Inner projections for two electrons on a sphere

Two electrons on the surface of a sphere in ℝ³ have H = −½(∇₁² + ∇₂²) + V, with V = 0.5/r along the chord r, for unit radius. For a radius of 0.5 bohr the energy is E/0.25 hartree. E is the third level of symmetry ¹S, whose states are functions of r alone.

Bounds are rounded outwards (lower ones down, upper ones up). Gaps come from the printed numbers.

Write the state as f(r) times the free state with orbital momenta 0 and 0. On f, H = K + V, and means ⟨…⟩ have the weight r on [0, 2]. Here Krᵏ = ¼k(k + 2) rᵏ − k² rᵏ⁻², so Kr = −1/r + (3/4)r, Kr² = −4 + 2r², Kr³ = −9r + (15/4)r³ and Kr⁴ = −16r² + 6r⁴. Its levels are 0, 2, 6, 12, 20, … ⟨Krᵏ⟩ = 0 and ⟨r⟩ = 4/3 give ⟨r⁻¹⟩ = 1, ⟨r²⟩ = 2, ⟨r³⟩ = 16/5, ⟨r⁴⟩ = 16/3, ⟨r⁵⟩ = 64/7, ⟨r⁶⟩ = 16, ⟨r⁷⟩ = 256/9, ⟨r⁸⟩ = 256/5 and ⟨r⁹⟩ = 1024/11.

Schwarz's inequality gives V ≥ |g⟩⟨g|/⟨g²/V⟩ for any g. Choosing g = (K − ε)f makes this weaker repulsion solvable: it lifts as many of K's levels above ε as the quadratic form G = ⟨fg⟩ + ⟨g²/V⟩ has negative directions. Try f = 1 − (3/2)r² + (3/8)r⁴, with Kf = 6 − 9r² + (9/4)r⁴ and 1/V = r/0.5:
⟨f²⟩ = ⟨1 − 3r² + 3r⁴ − (9/8)r⁶ + (9/64)r⁸⟩ = 1 − 6 + 16 − 18 + 36/5 = 1/5
⟨rf²⟩ = ⟨r − 3r³ + 3r⁵ − (9/8)r⁷ + (9/64)r⁹⟩ = 4/3 − 48/5 + 192/7 − 32 + 144/11 = 292/1155.
So G = (584/1155)(ε − 6)² − (1/5)(ε − 6), negative from 6.000 to 6.396. Hence E ≥ 6.395.

At ε = 6.766, one of three levels must be lifted:
f = 1 + 0.4333r − 1.396r² − 0.745r³ + 0.6782r⁴
g = −0.4333/r − 1.182 + 4.0982672r − 4.197864r² + 2.24692r³ − 0.5195012r⁴
⟨fg⟩ ≈ −0.204413
⟨g²/V⟩ ≈ 0.204330.
G ≈ −0.000083 < 0, so E ≥ 6.766. Bazley's projection on 3, 4, 8, 16 and 32 of K's eigenfunctions gives 6.486, 6.585, 6.689, 6.731 and 6.750.

Building f from the first n of 1, r, r², …, with Rayleigh–Ritz in the same, encloses E. Gaps are relative to V's shift of this level, about 0.769.
n | lower | upper | gap | time
6 | 6.769171 | 6.769183 | 0.0016% | 20 ms
8 | 6.7691821751 | 6.7691821771 | 2.6×10⁻⁷% | 30 ms
So 6.7691821751 ≤ E ≤ 6.7691821771.